Quantum Max Cut on a graph with 9 vertices and 16 edges

On 9 qubits, hᵢⱼ = (1 − SWAPᵢⱼ)/2 projects on a singlet. Bound the top eigenvalue λ of Σ hᵢⱼ over the 16 edges 1–2, 1–8, 1–9, 2–3, 2–4, 3–4, 3–7, 4–5, 4–8, 5–6, 5–9, 6–7, 6–8, 7–8, 7–9, 8–9.

Bounds are rounded outwards (lower ones down, upper ones up). Percentages come from the printed bounds, and the share of λ that the matching achieves is rounded down.

Any state's score bounds λ from below. A maximum cut, {1,3,4,6,9} | {2,5,7,8}, misses 1–9, 3–4, 7–8, and scores 13/2 as a product state. Singlets on the matching 1–9, 2–4, 3–7, 5–6 leave 1/4 on the other edges, and score 4 + 12/4 = 7.

From above, a star of d edges has Σh ≤ (d+1)/2, so the positive parts of 2⟨h⟩ − 1 form a fractional matching. Its dual, yᵢ + yⱼ ≥ 1 with y = 1/2 on every vertex, gives λ ≤ (16 + 4.5)/2 = 10.25.

Squares of Hermitian operators are nonnegative, and expand by h² = h and {hᵢⱼ, hᵢₖ} = (hᵢⱼ + hᵢₖ − hⱼₖ)/2.
  (5 − 3(h₁₂ + h₁₉) − 2h₁₈)² = 25 − 13.5(h₁₂ + h₁₉) − 10h₁₈ − 3(h₂₈ + h₈₉) − 4.5h₂₉, weight 8
  (2 − (h₄₅ + h₅₆ + h₅₉))² = 4 − 2(h₄₅ + h₅₆ + h₅₉) − 0.5(h₄₆ + h₄₉ + h₆₉), weight 54
  (6 − 3(h₃₇ + h₆₇ + h₇₉) − 2h₇₈)² = 36 − 15(h₃₇ + h₆₇ + h₇₉) − 11h₇₈ − 4.5(h₃₆ + h₃₉ + h₆₉) − 3(h₃₈ + h₆₈ + h₈₉), weight 7
  (7 − (h₁₈ + h₇₈) − 4h₄₈ − 3h₆₈ − 2h₈₉)² = 49 − 8(h₁₈ + h₇₈) − 26h₄₈ − 21h₆₈ − 15h₈₉ − 2(h₁₄ + h₄₇) − 1.5(h₁₆ + h₆₇) − 0.5h₁₇ − (h₁₉ + h₇₉) − 6h₄₆ − 4h₄₉ − 3h₆₉, weight 4
  (3 − 2(h₂₃ + h₂₄ + h₃₄))² = 9 − 6(h₂₃ + h₂₄ + h₃₄), weight 18
The weighted sum is ≥ 0, with constant 8×25 + 54×4 + 7×36 + 4×49 + 18×9 = 1026. Dropping non-edges, each coefficient of −h should reach 108:
  1–2: 8×13.5 = 108
  1–8: 8×10 + 4×8 = 112
  1–9: 8×13.5 + 4×1 = 112
  2–3: 18×6 = 108
  2–4: 18×6 = 108
  3–4: 18×6 = 108
  3–7: 7×15 = 105, short by 3
  4–5: 54×2 = 108
  4–8: 4×26 = 104, short by 4
  5–6: 54×2 = 108
  5–9: 54×2 = 108
  6–7: 7×15 + 4×1.5 = 111
  6–8: 7×3 + 4×21 = 105, short by 3
  7–8: 7×11 + 4×8 = 109
  7–9: 7×15 + 4×1 = 109
  8–9: 8×3 + 7×3 + 4×15 = 105, short by 3
Since h ≤ 1, λ ≤ (1026 + 13)/108 < 9.6204.

Diagonalization certifies 8.56707 ≤ λ ≤ 8.56708. Measured from the lower end, the stars are 20% off and these squares 12%. At level k of a hierarchy, a semidefinite program finds the best sum of squares of degree-k polynomials in Paulis or swaps:
  Pauli level 1 (36 moments): λ ≤ 11.7518, 37% off
  swap level 1 (414 moments): λ ≤ 8.8639, 3.5% off
  Pauli level 2 (414 moments, 0.1 s): λ ≤ 8.6948, 1.5% off
  swap level 1 plus products of two edges (1532 moments, 2 s): λ ≤ 8.56708, <0.001% off

Uncertified ⟨h⟩ at swap level 1 (in brackets, the top eigenstate): 0.80 (0.82) on 1–2, 0.48 (0.58) on 1–8, 0.44 (0.20) on 1–9, 0.45 (0.41) on 2–3, 0.51 (0.57) on 2–4, 0.46 (0.26) on 3–4, 0.72 (0.70) on 3–7, 0.55 (0.59) on 4–5, 0.68 (0.72) on 4–8, 0.72 (0.68) on 5–6, 0.63 (0.66) on 5–9, 0.52 (0.57) on 6–7, 0.59 (0.51) on 6–8, 0.27 (0.23) on 7–8, 0.59 (0.61) on 7–9, 0.43 (0.46) on 8–9. The relaxation puts 12.273 on the 36 pairs within {1…9}, where a total spin ≥ 1/2 allows (9 − 1)(9 + 3)/8 = 12. That constraint alone gives 8.7458, closing 40% of the gap.

Total spin 9/2 scores 0. For each lower total spin S, the top eigenvalue, and its bound from swap level 1 with ⟨hS²⟩ = S(S+1)⟨h⟩ imposed:
  S = 7/2, irrep [8,1], dimension 9 − 1 = 8: 3.352; bound 3.353
  S = 5/2, irrep [7,2], dimension 36 − 9 = 27: 5.690; bound 5.891
  S = 3/2, irrep [6,3], dimension 84 − 36 = 48: 7.481; bound 7.705
  S = 1/2, irrep [5,4], dimension 126 − 84 = 42: 8.567; bound 8.740
Only S = 1/2 has a bound reaching λ.

By the printed squares alone, the matching achieves 7/9.6204 ≥ 72.7% of λ.